Choosing moments to bound the energy of a C₁₂H₁₂ non-Kekulé diradical with one square in the extended Hubbard model

The molecule is C₁₂H₁₂, with the SMILES [CH2]C([CH2])=CC=C1C=CC1=CC=C. Its 12 carbons, numbered in that order, have one π orbital each, and the 12 bonds are 1–2–3, 4–5–…–12, 2–4 and 6–9. The Hamiltonian is H = −t Σ hᵢⱼ + U Σ nᵢ↑nᵢ↓ + V Σ (nᵢ − 1)(nⱼ − 1), where hᵢⱼ = Σσ (c†ᵢσ cⱼσ + h.c.) hops along a bond. Here t = 1, U = 3 and V = 0.5 on the bonds, so energies are in units of t.

E₀ is the lowest energy of this finite lattice model with 12 π electrons. Which of 10 families of constraints raise a lower bound on it most cheaply?

Bounds are rounded outwards (lower ones down, upper ones up), and in the table of candidates, shares between 1.5% and 2% are rounded down. Unless stated otherwise, gaps and percentages come from the printed numbers.

The Hückel levels are ±2.325, ±1.842, ±1.451, ±0.945, ±0.451 and 0 (twice), so 12 free electrons leave an open shell, with two in the two orbitals at 0, at a total of −14.03. With the interaction, the best determinant found, with Sᶻ = 1, gives E₀ ≤ −7.558, and a Lanczos vector of spin 1 over 853,776 determinants gives E₀ ≤ −8.404. Their difference, 0.846, serves as the correlation energy.

A ground state makes the matrix ⟨A†B⟩ positive semidefinite for A, B in any list of operators, and has ⟨A†(Σnᵢ − 12)⟩ = 0, so the least ⟨H⟩ under these conditions is a lower bound. The first list has 1, cᵢσ, nᵢ, nᵢ↑nᵢ↓, cᵢ↑cᵢ↓, the spins Sᵢ and their adjoints. Averaging over spin rotations, particle–hole conjugation and the symmetry (1↔3) leaves 265 unknown moments, and the bound is −14.028, which up to rounding is no better than dropping the interaction. No state has the optimal moments found. They make atom 11 empty, single and double with probabilities p₀ = 0.000, p₁ = 1.000 and p₂ = 0.000, for which Cauchy–Schwarz limits √(⟨h₁₀,₁₁⟩² + ⟨h₁₁,₁₂⟩²) to √(8p₁)(√p₀ + √p₂) = 0.00, yet they have √(0.977² + 1.738²) = 1.99.

At atom 2 the equations of motion are
  [c₂↑, H] = −c₁↑ − c₃↑ − c₄↑ + 3n₂↓c₂↑ + φc₂↑,
  [n₂↓c₂↑, H] = 3n₂↓c₂↑ + φn₂↓c₂↑ − (n₂↓c₁↑ − S⁻₂c₁↓ + c†₁↓c₂↑c₂↓) − (n₂↓c₃↑ − S⁻₂c₃↓ + c†₃↓c₂↑c₂↓) − (n₂↓c₄↑ − S⁻₂c₄↓ + c†₄↓c₂↑c₂↓),
where φ = 0.5(n₁ − 1) + 0.5(n₃ − 1) + 0.5(n₄ − 1) is the potential of the other atoms.
They suggest some of these 10 candidates, each taken together with adjoints, spin-rotated images and i ↔ j:
- Hubbard operators: nᵢ↓cᵢ↑ on the 12 atoms
- hops: Σσ c†ᵢσ cⱼσ on the 12 bonds
- spin-flip hops: c†ᵢ↑cⱼ↓ on the 12 bonds
- spin-dressed electrons: Sᶻᵢcⱼ↑ + S⁻ᵢcⱼ↓ on the 12 bonds
- charge-dressed electrons: nᵢcⱼ↑ on the 12 bonds
- spin twists: Sᵢ×Sⱼ on the 12 bonds
- spin-dressed Hubbard operators: Sᶻᵢ(nⱼ↓ − ½)cⱼ↑ + S⁻ᵢ(nⱼ↑ − ½)cⱼ↓ on the 12 bonds
- distant hops: c†ᵢσ cₖσ′ on the 13 pairs i, k two bonds apart
- two-site density matrices: ρ ⪰ 0 on the 12 bonds
- three-site density matrices: ρ ⪰ 0 on the 15 connected triples

Each round tries every candidate left. The table gives the share of the remaining gap that it closes, and in brackets the moments that it adds. Of those that close at least 2% and a third of the round's largest share, the best per added moment is kept. A row ends when its family is kept. We stop after six rounds. Figures for sets whose bounds aren't printed use unrounded values.

candidate | round 1 | round 2 | round 3 | round 4 | round 5 | round 6
Hubbard operators | 69% (81) | 60% (70)
hops | 44% (212) | 31% (212) | 20% (212) | <0.1% (212) | 1% (198) | 5% (157)
spin-flip hops | 2% (112) | 15% (112) | 1.5% (112) | 0.1% (112) | 6% (98) | 0% (84)
spin-dressed electrons | 0% (209) | 35% (198) | 46% (298) | 49% (466)
charge-dressed electrons | 52% (209) | 34% (198) | 50% (298)
spin twists | 0% (56) | 14% (56) | 2% (56) | 0.5% (56) | 6% (56) | 0% (42)
spin-dressed Hubbard operators | 0% (236) | 11% (225) | 29% (298) | 20% (466) | 25% (621) | 19% (566)
distant hops | 0% (458) | 7% (458) | 3% (435) | 0% (399) | 14% (363) | 0% (363)
two-site density matrices | 28% (11)
three-site density matrices | 66% (498) | 53% (487) | 47% (464) | 26% (396) | 35% (328)

round | added | moments | largest block | seconds for the kept set | E₀ ≥ | gap/correlation energy
1 | two-site density matrices | 276 | 12 | 0.08 | −12.428 | 476%
2 | Hubbard operators | 346 | 22 | 0.1 | −10.031 | 192%
3 | charge-dressed electrons | 644 | 44 | 0.3 | −9.216 | 96%
4 | spin-dressed electrons | 1110 | 66 | 0.8 | −8.818 | 49%
5 | three-site density matrices | 1438 | 66 | 2.0 | −8.675 | 32%
6 | spin-dressed Hubbard operators | 2004 | 88 | 3.7 | −8.623 | 26%

The spin-dressed electrons work together with the two-site density matrices: they raise the bound by under 0.001 in round 1, but by 1.398 in round 2. Once the charge-dressed electrons are in, the gain from hops falls from 0.321 to under 0.001. Leaving one family out of the final set multiplies its gap by 1.00 (two-site density matrices), 2.6 (Hubbard operators), 1.47 (charge-dressed electrons), 2.1 (spin-dressed electrons), 1.43 (three-site density matrices) and 1.24 (spin-dressed Hubbard operators).

Here are some uncertified moments of the optima found, beside the symmetry-averaged trial state's. Some spin correlations are left out.

moment | round 1 | round 2 | round 6 | trial state
⟨n₁↑n₁↓⟩ | 0.046 | 0.059 | 0.079 | 0.082
⟨n₂↑n₂↓⟩ | 0.050 | 0.164 | 0.169 | 0.168
⟨n₄↑n₄↓⟩ | 0.057 | 0.124 | 0.134 | 0.133
⟨n₅↑n₅↓⟩ | 0.057 | 0.150 | 0.151 | 0.151
⟨n₆↑n₆↓⟩ | 0.052 | 0.138 | 0.148 | 0.147
⟨h₁₂⟩ | 1.146 | 1.130 | 1.081 | 1.103
⟨h₂₄⟩ | 1.134 | 0.937 | 0.895 | 0.830
⟨h₄₅⟩ | 1.267 | 1.268 | 1.225 | 1.218
⟨h₅₆⟩ | 1.211 | 1.144 | 1.123 | 1.099
⟨h₆₇⟩ | 1.080 | 0.929 | 0.877 | 0.834
⟨S₁·S₂⟩ | – | – | −0.267 | −0.276
⟨S₂·S₄⟩ | – | – | −0.180 | −0.149
⟨S₄·S₅⟩ | – | – | −0.311 | −0.307
⟨S₅·S₆⟩ | – | – | −0.261 | −0.252

The mean occupations per one-electron orbital, each rounded on its own, are:

level | round 1 | round 2 | round 6 | trial state
−2.325 | 1.997 | 1.981 | 1.943 | 1.934
−1.842 | 1.993 | 1.957 | 1.918 | 1.910
−1.451 | 1.969 | 1.935 | 1.898 | 1.887
−0.945 | 1.979 | 1.869 | 1.835 | 1.820
−0.451 | 1.947 | 1.660 | 1.681 | 1.729
0.000 | 1.000 | 1.000 | 1.000 | 1.000
0.451 | 0.053 | 0.340 | 0.319 | 0.271
0.945 | 0.021 | 0.131 | 0.165 | 0.180
1.451 | 0.031 | 0.065 | 0.102 | 0.113
1.842 | 0.007 | 0.043 | 0.082 | 0.090
2.325 | 0.003 | 0.019 | 0.057 | 0.066

With the multipliers checked in interval arithmetic, the families kept give −8.623 ≤ E₀ ≤ −8.404. For other values of V, here is the bracket with the first list and Hubbard operators, and the share of it that one more family closes.

V | 0 | 0.375 | 0.75 | 1.5 | 3
E₀ ≤ | −7.761 | −8.234 | −8.768 | −10.145 | −19.091
E₀ ≥ | −8.794 | −9.785 | −10.972 | −14.401 | −25.122
hops | 0% | 17% | 26% | 30% | 37%
spin-flip hops | 0% | 0% | 0% | 0% | 0%
spin-dressed electrons | 58% | 32% | 16% | 5% | 2%
charge-dressed electrons | 15% | 46% | 62% | 70% | 60%
spin twists | 0% | 0% | 0% | 0% | 0%
spin-dressed Hubbard operators | 21% | 9% | 3% | 0.3% | 1%
distant hops | 0% | 0% | 0% | 1% | 1%
two-site density matrices | 0% | 6% | 9% | 11% | 6%
three-site density matrices | 29% | 47% | 55% | 52% | 49%